Sums of squares for a spin-½ chain with XZX, XZ, ZX and X terms

Each site n ∈ ℤ has a spin ½, with Pauli matrices Xₙ, Yₙ, Zₙ, and

H = Σₙ [−XₙZₙ₊₁Xₙ₊₂ + 1.5 (XₙZₙ₊₁ + ZₙXₙ₊₁) − Xₙ].

Bound the ground-state energy per site, e, by writing H as a constant plus squares.

Bounds are rounded outwards (lower ones down, upper ones up). Gaps come from the printed numbers.

Term by term, e ≥ −5. Anticommuting terms do better, with a term shared among its translates where that helps: (−X₁Z₂X₃ − X₂)² = 2, (0.75X₁Z₂ + 0.75X₂Z₃)² = 1.125 and (0.75Z₁X₂ + 0.75Z₂X₃)² = 1.125, so e ≥ −√2 − √1.125 − √1.125 ≥ −3.536.

A square A†A has a nonnegative mean, and a Pauli string's lies in [−1, 1]. Write ≃ for equality once summed over translates.
A = 3X₁Z₂ + 2Y₁Y₂ + 2X₁X₃ has A†A = 17 + 12Z₁X₂ + 12Z₂X₃ ≃ 17 + 24Z₁X₂.
B = 1 − X₃ + X₁Z₂ − X₁Z₂X₃ has B†B = 4 − 4X₃ + 4X₁Z₂ − 4X₁Z₂X₃ ≃ 4 − 4X₁ + 4X₁Z₂ − 4X₁Z₂X₃.
The summand of H is then ≃ 0.0625 A†A + 0.25 B†B − 2.0625 + 0.5 X₁Z₂, so e ≥ −2.0625 − 0.5 = −2.5625.

A better choice:
C = 7 − 2X₃ + 5X₁Z₂ + 5X₂Z₃ − 2X₂Z₃X₄ has C†C = 107 − 28X₃ − 20X₄ + 70X₁Z₂ + 70X₂Z₃ − 20X₁Z₂X₃ − 28X₂Z₃X₄ ≃ 107 − 48X₁ + 140X₁Z₂ − 48X₁Z₂X₃.
D = 11 − 3X₂ + 8Z₂X₃ + 8Z₃X₄ − 3X₁Z₂X₃ has D†D = 267 − 48X₁ − 66X₂ + 176Z₂X₃ + 176Z₃X₄ − 66X₁Z₂X₃ − 48X₂Z₃X₄ ≃ 267 − 114X₁ + 352Z₁X₂ − 114X₁Z₂X₃.
The summand of H is then ≃ 0.0107 C†C + 0.00426 D†D − 2.28232 − 0.00076 X₁ + 0.002 X₁Z₂ + 0.00048 Z₁X₂ − 0.00076 X₁Z₂X₃, so e ≥ −2.28232 − 0.00076 − 0.002 − 0.00048 − 0.00076 = −2.28632.

Matrix-product states of bond dimension χ give e ≤ −1.970 (χ = 2), −1.992 (χ = 4) and −1.994 (χ = 8 to 32). From its unrounded means, the best has ⟨C†C⟩ = 13.66 and ⟨D†D⟩ = 33.6. With their weights these contribute 0.146 + 0.143 = 0.289 to its excess of about 0.292 over −2.28632, and the leftover strings the rest. The best product state found has −1.866, which puts the correlation energy at about 0.128. Gaps to −1.994 below are fractions of that.

A semidefinite program finds the best squares built from all strings, of limited length, in a window of sites, with leftover terms of H bounded by their size:

most factors | most sites spanned | window | strings | e ≥ | gap | time
1 | 1 | 4 | 13 | −4.126 | 17× | 0.02 s
1 | 1 | 12 | 37 | −4.124 | 17× | 0.04 s
2 | 2 | 4 | 40 | −2.195 | 157% | 0.04 s
2 | 2 | 10 | 112 | −2.142 | 116% | 0.6 s
2 | 3 | 6 | 100 | −2.074 | 63% | 0.3 s
3 | 3 | 4 | 112 | −2.136 | 111% | 0.2 s
3 | 3 | 6 | 208 | −2.047 | 41% | 3 s
2 | 3 | 10 | 184 | −2.053 | 46% | 3 s

So −2.047 ≤ e ≤ −1.994. The lower bound comes from the row (3, 3, 6), by a separate certificate that is not printed. The row (2, 3, 6) falls from −2.074 to −2.090 when the squares may not use Xₙ anywhere, −2.090 without Zₙ, −2.088 without Yₙ, −2.085 without XₙXₙ₊₂, −2.082 without XₙXₙ₊₁, −2.081 without XₙZₙ₊₁, −2.081 without ZₙXₙ₊₁ and −2.079 without XₙYₙ₊₁. Other strings, which it uses no more than these, were not tested.

uncertified mean | best row's optimum | trial state
XₙZₙ₊₁Xₙ₊₂ | 0.087 | −0.366
XₙZₙ₊₁ | −0.625 | −0.602
ZₙXₙ₊₁ | −0.625 | −0.602
Xₙ | 0.084 | 0.554